A strict-correlation bound on the ground state of five electrons hopping on 9 sites of a Lieb lattice

A finite lattice model has five spin-polarized electrons, at most one per site. The sites are A (1,0), B (2,0), C (3,0), D (1,1), E (0,2), F (1,2), G (2,2), H (3,2), J (1,3):

    A B C
    D
  E F G H
    J

The Coulomb pair energy 36/r is rounded to w = 36, 25, 18, 16, 13, 12, 11, 10 at squared distances r² = 1, 2, 4, 5, 8, 9, 10, 13. With n_i counting the particles on site i, the Hamiltonian is Ĥ = T + W, where W is the total repulsion and T hops with amplitude −t = −15 along the bonds AB, AD, BC, DF, EF, FG, FJ, GH. E₀ is its lowest eigenvalue.

Bounds are rounded outwards (lower ones down, upper ones up). Gaps come from the printed numbers.

The pair energies are
   B  C  D  E  F  G  H  J
A 36 18 36 16 18 16 13 12
B    36 25 13 16 18 16 11
C       16 10 13 16 18 10
D          25 36 25 16 18
E             36 18 12 25
F                36 18 36
G                   36 25
H                      16

Upper bounds. Without hopping, the best configuration (list of occupied sites) is ACEHJ, with repulsion 18 + 16 + 13 + 12 + 10 + 18 + 10 + 12 + 25 + 16 = 150, so E₀ ≤ 150. A trial vector from diagonalizing 126 states gives E₀ ≤ 105.29, with ⟨n⟩ = A 0.71, B 0.28, C 0.82, D 0.22, E 0.84, F 0.28, G 0.24, H 0.77, J 0.85 (rounding makes them total 5.01). Gaps are relative to the 44.71 that hopping gains.

Lower bounds. For any potential u, Ĥ = (T + Σ u_i n_i) + (W − Σ u_i n_i). The first part describes free fermions, and is at least the sum of its lowest filled levels, which are rounded down here. The second is classical, and is at least its minimum over the 126 configurations.
1. Take u = 0. The filled levels sum to −32.47 − 22.93 − 12.81 − 7.52 + 0.00 = −75.73. The classical minimum is 150, at ACEHJ. So E₀ ≥ 74.27 (gap 69%).
2. Take the mean field of the trial occupations, Σ_{j≠i} w_ij ⟨n_j⟩, rounded and shifted: u = (10, 37, 0, 45, 9, 54, 44, 4, 8). The filled levels sum to −8.08 − 3.36 + 0.33 + 3.19 + 8.52 = 0.60. The classical minimum is 237 − 180 = 57, at BCDFG. So E₀ ≥ 57.60 (gap 107%).
3. Maximize over u, which is Kohn–Sham theory with the strictly correlated functional, and round: u = (1, 17, 5, 16, 0, 22, 19, 3, 0). The filled levels sum to −20.07 − 14.16 − 5.21 − 0.89 + 0.00 = −40.33. The classical minimum is 172 − 31 = 141, at ACEFH (tied with ACEGJ, ACEHJ, ACFHJ, BCDHJ, BCEFH, BCEGJ and BDEHJ). So E₀ ≥ 100.67 (gap 10%).

Before u is rounded, mixtures of the free ground states and of the classical minima share one density, A 0.67, B 0.33, C 0.71, D 0.29, E 0.83, F 0.33, G 0.30, H 0.70, J 0.83 (uncertified; rounding makes them total 4.99). The determinant of the filled levels is itself a trial state, with energy at most 107.1. The gap of 4.62 has two sources: the trial vector lies 1.15 above step 3's sum of levels and 3.47 above its classical minimum. Eight of the vector's likeliest configurations are
configuration | repulsion W | Σu | W − Σu above its minimum | probability
ACEHJ | 150 | 9 | 0 | 0.281
ACEGJ | 166 | 25 | 0 | 0.099
CDEHJ | 166 | 24 | 1 | 0.081
ACFHJ | 172 | 31 | 0 | 0.067
ACEFH | 172 | 31 | 0 | 0.066
ABEHJ | 170 | 21 | 8 | 0.064
BCEHJ | 167 | 25 | 1 | 0.045
BDEHJ | 177 | 36 | 0 | 0.032

Changing the hopping, with u optimized anew and each gap relative to that hopping's gain:
t | E₀ ≥, with u = 0 | E₀ ≥, best u | E₀ ≤ | gap
1 | 144.9 | 149.6378 | 149.6770 | 12%
2 | 139.9 | 148.573 | 148.728 | 12%
8 | 109.6 | 131.30 | 133.36 | 12%
15 | 74.2 | 100.67 | 105.29 | 10%
20 | 49.0 | 76.99 | 82.83 | 8.7%
80 | −253.8 | −219.28 | −211.95 | 2.0%